Raising a lower bound a few operators at a time: the π electrons of the molecule BClH₂O (SMILES OBCl), with one electron removed

The molecule BClH₂O (SMILES OBCl). We keep 4 electrons in 3 localized RHF/def2-SVP orbitals, and freeze the other 28. Filled in the mean field: 1 = p(O), 2 = p(Cl). Empty: 3 = p(B).

Let a_p and b_p remove an up and a down electron from orbital p, and E_pq = a_p†a_q + b_p†b_q. Then H = Σ h_pq E_pq + ½ Σ (pq|rs) (E_pq E_rs − δ_qr E_ps) is defined by these rounded integrals, with h_pq = h_qp and (pq|rs) = (qp|rs) = (rs|pq). Any others are set to zero. That can drop small repulsion integrals, apart from their mean field, which we add to h. With that and the rounding, this H is only a model of the active space. Energies are in millihartree.
h11 = −1669, h22 = −1399, h33 = −1060, h12 = −16, h13 = 84, h23 = −7
(11|11) = 693, (11|22) = 206, (11|33) = 395, (22|22) = 507, (22|33) = 289, (33|33) = 464
(12|12) = 2, (13|13) = 71, (23|23) = 30
(11|12) = −11, (11|13) = −128, (11|23) = 37, (22|12) = −3, (22|13) = 24, (22|23) = −57, (33|12) = 9, (33|13) = 23, (33|23) = 43
(12|13) = 9, (12|23) = 4, (13|23) = 4

Here we take one electron away, and keep the same orbitals and geometry.

E₀ is the lowest energy of this finite-basis H for 3 electrons with total spin 1/2. ⟨H⟩ is linear in the moments γ_pq = ⟨E_pq⟩ and Γ(pq|rs) = ⟨E_pq E_rs⟩ − δ_qr γ_ps, the spin-free one- and two-electron reduced density matrices (RDMs). As H is real, we can take the state to be real, with γ_pq = γ_qp and Γ(pq|rs) = Γ(rs|pq) = Γ(qp|sr). Minimizing ⟨H⟩ over all values of the moments that meet a chosen set of necessary conditions is a semidefinite program, and gives a lower bound (the variational 2-RDM method, or bootstrap).

Our operators are the excitations E_pq, the triplet excitations M_pq = √6 b_p†a_q, the singlet pairs S_pq = b_q a_p + b_p a_q, the triplet pairs T_pq = √6 a_q a_p, the hole pairs S† and T†, and c_p = √2 a_p and c†. The square roots only clear fractions. Averaging a state over all directions of its spin leaves γ and Γ unchanged, so we always do so, for trial states too. Then γ and Γ determine the averages of our operators' products. Normal ordering gives
⟨E_pq†E_rs⟩ = δ_pr γ_qs + Γ(qp|rs)
⟨M_pq†M_rs⟩ = 3δ_pr γ_qs − Γ(qp|rs) − 2Γ(qs|rp)
⟨S_pq†S_rs⟩ = Γ(pr|qs) + Γ(ps|qr)
⟨T_pq†T_rs⟩ = Γ(pr|qs) − Γ(ps|qr)
For holes, add 2δ_pq w_rs + 2δ_rs w_pq − δ_ps w_rq − δ_rq w_ps to each Γ(pq|rs), where w = δ − γ.

The N-representability conditions that we impose are:
- Sum rules, two for the number of electrons and one for the total spin: R = Σ γ_pp − 3, R_pq = Σ_r Γ(pq|rr) − 2γ_pq and V = Σ Γ(pq|qp) are zero.
- Box bounds: 0 ≤ γ_pp ≤ 2, 0 ≤ Γ(pp|qq) ≤ 4, and any other γ is within ±1 and Γ within ±2.
- ⟨A†A⟩ ≥ 0 for each single operator A above.
- The square O†O has ⟨O†O⟩ ≥ 0 for every real combination O of the operators in a chosen basis, so that their moment matrix ⟨A†B⟩ is positive semidefinite. It has a block for each type of operator, and the constant 1 counts as type E. Complete blocks give the P (S, T), Q (S†, T†) and G (E, M) conditions.

This H is small enough to diagonalize, so we do that first. To make a trial state, we take the main kets of the exact lowest state, and optimize and round their amplitudes. This trial state, which we don't normalize, gives an upper bound. In its kets, pq creates the singlet pair a_p†b_q† + a_q†b_p†, pp creates a_p†b_p†, and a lone p creates a_p†.
ψ = 500|11 2⟩ − 194|22 1⟩ − 46|11 3⟩ − 41|33 2⟩ + 35|22 3⟩ + 33|13 2⟩ − 12|23 1⟩ + 12|33 1⟩
Its energy is U ≈ −3660.876. The orbitals hold 1.84, 1.12 and 0.03 electrons, each rounded separately. By the gap we mean U minus the lower bound, and by a gain or loss a rise or fall of the lower bound. We also solve with complete blocks beforehand, and use that bound and E₀ to judge our progress and decide when to stop.

We start with the operators that come nearest to annihilating ψ, those whose ⟨A†A⟩ in ψ is under 0.7 times its average over all states with this number and spin:
Block E: E12, E13, E23, E33
Block M: M11, M12, M13, M23, M33
Block S: all but S11 and S12
Block S†: all but S23† and S33†
Block T: T13, T23
Block T†: T12†, T13†
Block c: c3
Block c†: c1†
The bound is then −4060.

At each step we look for single operators or small groups that would rule out the current minimizer, and shortlist them, mainly by cheap estimates that use ψ. We try each candidate by solving again, and keep the one that raises the bound most per operator. Those that we show or work through are picked afterwards: the winner, and a sample that favours large gains and violations. Choices are made before rounding, and ties or very near ties are broken arbitrarily. Gains, losses and computed bounds follow from the rounded gaps, so a very small gain or loss shows as zero. Moments, matrix entries, weights and other diagnostics are each rounded from unrounded values, so they can disagree in the last digits, or show as zero when small. Numbers are computed in floating point unless they are called proved. Proved bounds are rounded outwards, and the windows between them come from the printed numbers. By the minimizer we mean the optimal moments, taken near their analytic centre if they aren't unique.

The dual solution is a certificate: it writes ⟨H⟩ as the bound plus nonnegative terms, such as weighted squares. A term's slack is its value in ψ, so the slacks add up to the gap and show where the bound, or ψ, falls short. In a tight certificate, an operator's square can therefore have a large weight only if the operator nearly annihilates ψ. A certificate's split into squares isn't unique, so squares that we quote in different places can come from different splits.

Step 1. The gap is 399. We try 21 candidates, and show 8.
Terms with most slack, taking at most one from each block: 71(2 + Γ(13|13)) has 132; 57(2 + Γ(11|23)) has 106; 60(1 − γ12) has 40.
(a) The minimizer has Γ(11|23) = −2 (−0.12 in ψ; coefficient 74 in ⟨H⟩, counting every term with this moment), Γ(12|31) = 1 (0.09 in ψ; coefficient 18 in ⟨H⟩), Γ(11|22) = 2, Γ(11|33) = 0, Γ(12|21) = −1 and Γ(13|31) = 0. For O = T13 + 0.6 T12,
⟨O†O⟩ = [Γ(11|33) − Γ(13|31)] + 0.36[Γ(11|22) − Γ(12|21)] + 1.2[Γ(11|23) − Γ(12|31)] = 0.00 + 1.08 − 3.60 = −2.52, against 0.82 in ψ.
Adding T12 would constrain Γ(11|23) and Γ(12|23), whose box-bound terms have slack 106 + 16 = 122. It gains 122.
(b) The minimizer has Γ(12|23) = −2 (0.00 in ψ; coefficient 8 in ⟨H⟩) and Γ(11|23) = −2 (−0.12 in ψ; coefficient 74 in ⟨H⟩). For A = M12, B = M13 and C = M22,
⟨A†A⟩ = 3γ22 − 2Γ(11|22) − Γ(12|21) = 0
⟨A†B⟩ = 3γ23 − 2Γ(11|23) − Γ(12|31) = 0, ⟨B†B⟩ = 3γ33 − 2Γ(11|33) − Γ(13|31) = 0
⟨A†C⟩ = −3Γ(12|22) = −3, ⟨B†C⟩ = −2Γ(12|23) − Γ(13|22) = 3, ⟨C†C⟩ = 3γ22 − 3Γ(22|22) = 3
So O = A − B + C has ⟨O†O⟩ = −9.0, against 1.2 in ψ.
Adding M22 would constrain Γ(12|23) and γ23, whose box-bound terms have slack 16 + 3 = 19. It gains 168.
Gains from other candidates: E11 → 173; M21 → 98; M31 → 208; S11 → 207; S23† → 206; T23† → 39.
We keep M31, which moves an electron from p(O) to p(B) and flips its spin.

Step 2. The gap is 190.8. We try 18 candidates, and show 9.
Slack in each block or other part of the certificate, leaving out any that rounds to zero: box bounds 165, M 19, S 3, S† 4.
Terms with most slack: 58(2 + Γ(11|23)) has 109; 60(1 − γ12) has 40.
(a) The minimizer has γ23 = −0.91 (−0.04 in ψ; coefficient −14 in ⟨H⟩), γ22 = 1.40 (1.12 in ψ), γ33 = 0.09, Γ(22|22) = 0.81, Γ(22|23) = 0.22, Γ(22|33) = 0.12 and Γ(23|32) = −0.01. For O = S22† − 0.9 S23†,
⟨O†O⟩ = [4 − 4γ22 + 2Γ(22|22)] + 0.81[2 − γ22 − γ33 + Γ(22|33) + Γ(23|32)] − 1.8[2Γ(22|23) − 2γ23] = 0.02 + 0.50 − 4.07 = −3.55, against 0.44 in ψ.
Adding S23† would constrain γ12 and Γ(12|23), whose box-bound terms have slack 40 + 16 = 56. It gains 181.5.
(b) The minimizer has Γ(23|33) = −0.03 and Γ(33|33) = 0.01. For O = M33 + 0.5 M32,
⟨O†O⟩ = [3γ33 − 3Γ(33|33)] + 0.25[3γ22 − 2Γ(22|33) − Γ(23|32)] + [3γ23 − 3Γ(23|33)] = 0.24 + 0.99 − 2.64 = −1.41, against 0.78 in ψ.
Adding M32 would constrain Γ(11|23), γ12 and Γ(12|23), whose box-bound terms have slack 109 + 40 + 16 = 165. It gains 82.8.
(c) The minimizer has Γ(12|23) = −2 (0.00 in ψ; coefficient 8 in ⟨H⟩), Γ(11|33) = 0.05, Γ(13|22) = 0.02 and Γ(13|31) = −0.05. For O = M13 − 0.8 M22,
⟨O†O⟩ = [3γ33 − 2Γ(11|33) − Γ(13|31)] + 0.64[3γ22 − 3Γ(22|22)] + 1.6[2Γ(12|23) + Γ(13|22)] = 0.22 + 1.13 − 6.37 = −5.02, against 1.8 in ψ.
Adding M22 would constrain Γ(12|23), whose box-bound term has slack 16. It gains 177.1.
Gains from other candidates: E22 → 6.1; E32 → 32.0; M21 → 68.1; S12 → 121.8; c1 and c2 → 51.4; c2 → 23.8.
We keep S23†, which puts a singlet pair into p(Cl) and p(B). The operator S23† + 2.6 S13† puts an electron into the combination of orbitals φ2 + 2.6φ1 (where φ_p is orbital p), which already holds 1.97 electrons. So its square averages to only 0.087 in ψ, against 0.86 for S23† alone. The new certificate has S23† in the square of S13† − 0.97 S22† + 0.79 S23† + 0.13 S12† + …, with weight 38, and its cross terms with S23† supply all of the coefficient 8 of Γ(12|23) in ⟨H⟩.

If a square averages to −v at the minimizer, forcing it up to zero should raise the bound by about kv²/2, where k is its stiffness. A new operator often gains more than that, since it allows other squares too. One extra solve gives the stiffness of every square: 1/k = gᵀ(∇²Φ)⁻¹g, where g is the gradient of that average with respect to the independent moments, and Φ = −μ Σ log det is the interior-point solver's barrier, summed over the blocks and scalar inequalities, at the central path's point with μ = gap/200. These estimates can be a poor guide, so we leave them out at steps where box bounds account for much of the gap.

Step 3. The gap is 9.30. We try 15 candidates, and show 7.
The minimizer has Γ(11|13) = 0.28 (0.13 in ψ; coefficient −256 in ⟨H⟩), γ13 = 0.21 (0.10 in ψ; coefficient 168 in ⟨H⟩), Γ(13|31) = −0.019 (0.002 in ψ; coefficient 71 in ⟨H⟩), γ11 = 1.72, γ33 = 0.061 and Γ(11|11) = 1.49. For O = E13 − 0.15 E11,
⟨O†O⟩ = [γ33 + Γ(13|31)] + 0.0225[γ11 + Γ(11|11)] − 0.3[γ13 + Γ(11|13)] = 0.042 + 0.072 − 0.147 = −0.033, against 0.046 in ψ.
Adding E11 would give the enlarged matrix the lowest eigenvalue −0.058, whose eigenvector's square has stiffness 330, which suggests a gain of 0.56. It gains 0.75.
Other candidates:
add | lowest eigenvector of the enlarged matrix | eigenvalue −v | eigenvector's square in ψ | k | kv²/2 | gain
E21 | 0.8 E23 − 0.4 E13 − 0.4 E21 + 0.1 E12 + … | −0.093 | 0.058 | 230 | 1.0 | 2.12
E21, E22 | 0.6 E23 − 0.5 E21 − 0.5 E13 + 0.3 E22 + … | −0.15 | 0.056 | 110 | 1.2 | 2.73
M21 | 0.7 M11 + 0.4 M21 − 0.4 M13 − 0.3 M23 + … | −0.23 | 0.12 | 120 | 3.2 | 5.20
M32 | 0.7 M23 + 0.6 M13 + 0.3 M11 − 0.08 M32 + … | −0.019 | 0.019 | 2000 | 0.36 | 0.53
S11 | 0.7 S13 − 0.5 S33 − 0.4 S23 − 0.2 S11 + … | −0.16 | 0.047 | 280 | 3.6 | 5.22
S33† | 0.6 S13† + 0.6 S11† + 0.5 S23† + 0.1 S33† + … | −0.081 | 0.052 | 1000 | 3.3 | 2.78
We keep S11, which takes a singlet pair from p(O). The new certificate has S11 in the square of S23 − 0.93 S13 + 0.44 S33 + 0.19 S11 + …, with weight 40, and its cross terms with S11 supply 14 of the coefficient 71 of Γ(13|13) in ⟨H⟩.

Step 4. The gap is 4.08. We try 16 candidates, and show 8.
Terms with most slack: the square of S11† − 0.38 S12† + 0.33 S23† + 0.27 S13† + … with weight 51 has 1.5; the square of M13 + 0.4 M33 + 0.19 M11 + 0.14 M23 + … with weight 76 has 1.3; the square of S33 + 0.82 S23 + 0.25 S13 + 0.15 S11 + … with weight 37 has 0.5.
(a) The minimizer has Γ(11|11) = 1.64 (1.70 in ψ). For A = S11†, B = S23† and C = S33†,
⟨A†A⟩ = 4 − 4γ11 + 2Γ(11|11) = 0.039
⟨A†B⟩ = 2Γ(12|13) = −0.18, ⟨B†B⟩ = 2 − γ22 − γ33 + Γ(22|33) + Γ(23|32) = 0.85
⟨A†C⟩ = 2Γ(13|13) = −0.42, ⟨B†C⟩ = −2γ23 + 2Γ(23|33) = 0.01, ⟨C†C⟩ = 4 − 4γ33 + 2Γ(33|33) = 3.89
So O = A + 0.2B + 0.1C has ⟨O†O⟩ = −0.044, against 0.0081 in ψ.
Adding S33† would give eigenvalue −0.053 and stiffness 2200, so we expect 3.1. It gains 2.69.
(b) The minimizer has Γ(13|13) = −0.21 (−0.14 in ψ; coefficient 71 in ⟨H⟩) and γ11 = 1.809 (1.842 in ψ). For A = M13, B = M11, C = M21 and D = M31,
⟨A†A⟩ = 3γ33 − 2Γ(11|33) − Γ(13|31) = 0.084
⟨A†B⟩ = 3γ13 − 3Γ(11|13) = −0.123, ⟨B†B⟩ = 3γ11 − 3Γ(11|11) = 0.51
⟨A†C⟩ = −3Γ(12|13) = 0.270, ⟨B†C⟩ = −3Γ(11|12) = −1.096, ⟨C†C⟩ = 3γ11 − 2Γ(11|22) − Γ(12|21) = 2.51
⟨A†D⟩ = −3Γ(13|13) = 0.63, ⟨B†D⟩ = −3Γ(11|13) = −0.42, ⟨C†D⟩ = −2Γ(11|23) − Γ(12|31) = 0.05, ⟨D†D⟩ = 3γ11 − 2Γ(11|33) − Γ(13|31) = 5.37
So O = A − 0.7B − 0.4C − 0.2D has ⟨O†O⟩ = −0.069, against 0.061 in ψ.
Adding M21 would give eigenvalue −0.046 and stiffness 1000, so we expect 1.1. It gains 1.75.
Gains from other candidates: E11 → 0.44; E21 → 0.06; E21 and E22 → 0.71; E22 → 0.19; S12 → 1.47; T23† → 0.30.
We keep S33†, which puts a singlet pair into p(B). To see why S11† and S33† go together, note that S11†|33 2⟩ = S33†|11 2⟩. These kets have amplitudes −41 and 500 in ψ, so they cancel in S11† + 0.082 S33†. Its square averages to 0.020 in ψ, against 0.039 for S11† alone. The new certificate has S33† in the square of S11† + 0.25 S22† + 0.15 S23† + 0.09 S33† + …, with weight 72, and its cross terms with S33† supply 26 of the coefficient 71 of Γ(13|13) in ⟨H⟩.

Step 5. The gap is 1.394. We try 11 candidates, and show 10.
Terms with most slack: the square of S12† − 0.95 S13† − 0.9 S11† + 0.66 S22† + … with weight 18 has 0.56; the square of M13 + 0.3 M33 + 0.22 M11 + 0.18 M23 + … with weight 69 has 0.45.
(a) The minimizer has γ11 = 1.832 (1.842 in ψ) and Γ(11|12) = 0.344 (0.331 in ψ; coefficient −22 in ⟨H⟩). For A = M11, B = M21 and C = M31,
⟨A†A⟩ = 3γ11 − 3Γ(11|11) = 0.4337
⟨A†B⟩ = −3Γ(11|12) = −1.031, ⟨B†B⟩ = 3γ11 − 2Γ(11|22) − Γ(12|21) = 2.574
⟨A†C⟩ = −3Γ(11|13) = −0.438, ⟨B†C⟩ = −2Γ(11|23) − Γ(12|31) = 0.13, ⟨C†C⟩ = 3γ11 − 2Γ(11|33) − Γ(13|31) = 5.44
So O = A + 0.4B + 0.07C has ⟨O†O⟩ = −0.0066, against 0.016 in ψ.
Adding M21 would give eigenvalue −0.0074 and stiffness 3300, so we expect 0.090. It gains 0.236.
(b) The minimizer has γ11 = 1.832 (1.842 in ψ) and Γ(11|12) = 0.344 (0.331 in ψ; coefficient −22 in ⟨H⟩). For A = M11, B = M21, C = M31 and D = M22,
⟨A†A⟩ = 3γ11 − 3Γ(11|11) = 0.4337
⟨A†B⟩ = −3Γ(11|12) = −1.0307, ⟨B†B⟩ = 3γ11 − 2Γ(11|22) − Γ(12|21) = 2.574
⟨A†C⟩ = −3Γ(11|13) = −0.438, ⟨B†C⟩ = −2Γ(11|23) − Γ(12|31) = 0.130, ⟨C†C⟩ = 3γ11 − 2Γ(11|33) − Γ(13|31) = 5.44
⟨A†D⟩ = −Γ(11|22) − 2Γ(12|21) = 0.02, ⟨B†D⟩ = 3γ12 − 3Γ(12|22) = 0.00, ⟨C†D⟩ = −2Γ(12|23) − Γ(13|22) = −0.11, ⟨D†D⟩ = 3γ22 − 3Γ(22|22) = 2.56
So O = A + 0.4B + 0.07C − 0.01D has ⟨O†O⟩ = −0.0064, against 0.016 in ψ.
Adding M21 and M22 would give eigenvalue −0.020 and stiffness 990, so we expect 0.20. They gain 0.500, and separately they gain 0.236 and 0.204.
Gains from other candidates: E11 and E21 → 0.025; E11, E21 and E31 → 0.069; E21 → 0.001; E21 and E22 → 0.024; M22 → 0.204; M32 → 0.026; S12 → 0.171; T12 → 0.004.
We keep M21 and M22. The operator M21 + 2.6 M11 puts an electron into the combination of orbitals φ2 + 2.6φ1, which already holds 1.97 electrons. So its square averages to only 0.25 in ψ, against 2.6 for M21 alone. The new certificate has M21 in the square of M13 − 0.48 M11 − 0.25 M21 + 0.06 M33 + …, with weight 39, and its cross terms with M21 supply 2.4 of the coefficient 8 of Γ(13|32) in ⟨H⟩.

Step 6. The gap is 0.894. We try 10 candidates, and show 7.
Slack by part: M 0.21, S 0.32, S† 0.36.
Terms with most slack: the square of S12† + 0.83 S22† − 0.08 S23† + 0.07 S13† + … with weight 48 has 0.29; the square of S23 − 0.18 S22 − 0.11 S33 + 0.05 S13 + … with weight 84 has 0.23.
(a) The minimizer has γ23 = −0.032 (−0.038 in ψ; coefficient −14 in ⟨H⟩) and Γ(12|21) = −0.987 (−0.981 in ψ; coefficient 2 in ⟨H⟩). For A = E12, B = E13 and C = 1,
⟨A†A⟩ = γ22 + Γ(12|21) = 0.1397
⟨A†B⟩ = γ23 + Γ(12|31) = 0.0654, ⟨B†B⟩ = γ33 + Γ(13|31) = 0.0398
⟨A†C⟩ = γ12 = 0.329, ⟨B†C⟩ = γ13 = 0.100, ⟨C†C⟩ = 1
So O = A − B − 0.2C has ⟨O†O⟩ = −0.0029, against 0.015 in ψ.
Adding the constant would give eigenvalue −0.0031 and stiffness 6100, so we expect 0.029. It gains 0.023.
(b) The minimizer has Γ(23|23) = −0.031 (−0.016 in ψ; coefficient 30 in ⟨H⟩) and Γ(13|13) = −0.158 (−0.138 in ψ; coefficient 71 in ⟨H⟩). For A = S33, B = S22, C = S12 and D = S11,
⟨A†A⟩ = 2Γ(33|33) = 0.037
⟨A†B⟩ = 2Γ(23|23) = −0.063, ⟨B†B⟩ = 2Γ(22|22) = 0.537
⟨A†C⟩ = 2Γ(13|23) = −0.094, ⟨B†C⟩ = 2Γ(12|22) = 0.654, ⟨C†C⟩ = Γ(11|22) + Γ(12|21) = 0.97
⟨A†D⟩ = 2Γ(13|13) = −0.315, ⟨B†D⟩ = 2Γ(12|12) = −0.02, ⟨C†D⟩ = 2Γ(11|12) = 0.67, ⟨D†D⟩ = 2Γ(11|11) = 3.39
So O = A + 0.7B − 0.5C + 0.2D has ⟨O†O⟩ = −0.039, against 0.0072 in ψ.
Adding S12 would give eigenvalue −0.024 and stiffness 290, so we expect 0.084. It gains 0.620.
Gains from other candidates: E21, E22 and E31 → 0.049; E22 and E31 → 0.045; E31 → 0.017; M32 → 0.002; T23† → 0.004.
We keep S12, which takes a singlet pair from p(O) and p(Cl). Note that S22|22 1⟩ = −2 S12|11 2⟩. These kets have amplitudes −194 and 500 in ψ, so they cancel in S22 − 0.78 S12. Its square averages to 0.10 in ψ, against 0.53 for S22 alone. The new certificate has S12 in the square of S23 − 0.49 S22 + 0.28 S12 + 0.22 S13 + …, with weight 48, and its cross terms with S12 supply 27 of the coefficient 48 of Γ(13|22) in ⟨H⟩.

With 7 operators added, the bound is −3661.150 and the gap is 0.274. We stop here, because little is left to gain in this way.

To judge what completing one block would gain, we can add up kv²/2 over the negative eigenvectors that it would have at the last minimizer:
block | lowest eigenvalue | Σ kv²/2 | gain
E | 0 | 0 | 0.000
M | −0.00039 | 0.020 | 0.029
T | 0.0029 | 0 | 0.000
T† | 0.012 | 0 | 0.000
Completing every block, which gives all of P, Q and G, would leave a gap of 0.245. Adding the T1 and T2 conditions as well, ⟨O†O + OO†⟩ ≥ 0 for every cubic O, would leave 0.001.

To see which of the first 5 choices still matter, we take each out of the final basis in turn:
operators | gain when added | loss if removed now
M31 | 208 | 0.943
S23† | 181.5 | 1.375
S11 | 5.22 | 0.721
S33† | 2.69 | 0.742
M21, M22 | 0.500 | 0.949

For a proof in whole numbers, we take the conditions that we chose, and leave out operators or split blocks wherever that loses little. We then search for whole numbers near their sum-of-squares certificate for 100⟨H⟩, by lattice reduction and simulated annealing, having found nothing good enough for 40⟨H⟩. Each Gram matrix Z below is given by its lower triangle. It is positive semidefinite, since in Gaussian elimination every pivot is positive, and so Σ Z_AB ⟨A†B⟩ ≥ 0.

M13: 9653
M23: 3324 1157
M12: 1651 568 288
M22: 1175 406 203 144
M21: −1031 −354 −178 −126 112
M31: −952 −328 −163 −116 102 94
M33: 658 230 105 78 −68 −65 61
M11: −337 −111 −62 −42 41 34 −17 26
Pivots: 9653, 12, 5.6, 0.04, 1.3, 0.02, 3.1, 0.22

S13: 15598
S23: 2966 6744
S22: 1165 −2322 1348
S33: 1945 217 624 1072
S12: 278 1324 −646 −274 363
S11: −1006 −243 11 2 −72 85
Pivots: 15598, 6180, 214, 18, 0.15, 0.03

S22†: 11585
S11†: −228 9685
S13†: −113 −6142 4071
S12†: −1282 −2403 2153 2959
S23†: −2251 −1098 832 840 615
S33†: 126 345 −199 −18 −54 17
Pivots: 11585, 9681, 170, 97, 0.10, 0.005

Sum rules: −88560 R + 16633 R11 + 7574 R12 + 1174 R13 + 1361 R22 + 9328 R23 + 22650 R33 − 1445 V
Subtract the averages of all these from 100⟨H⟩. For example, these coefficients of 100⟨H⟩ split as follows:
γ12: −3200 = −1128 (M) + 13076 (S†) − 15148 (sum rules)
γ13: 16800 = −4536 (M) + 23684 (S†) − 2348 (sum rules)
Γ(11|13): −25600 = 1818 (M) − 4024 (S) − 24568 (S†) + 1174 (sum rules)
Γ(11|23): 7400 = −6790 (M) + 556 (S) + 4306 (S†) + 9328 (sum rules)
Γ(13|13): 7100 = 5712 (M) + 8 (S) + 1380 (S†)
The remainder is −366118 + γ33 + 8Γ(11|33), which by the box bounds is at least −366118.
So E₀ ≥ −366118/100. The computed bound was −3661.150, so this shorter proof gives up 0.030.

With the trial state, we have proved −3661.180 ≤ E₀ ≤ −3660.876, a window of 0.304. Our earlier diagonalization gave E₀ ≈ −3660.877, so the lower bound is off by 0.303 and the upper by 0.001.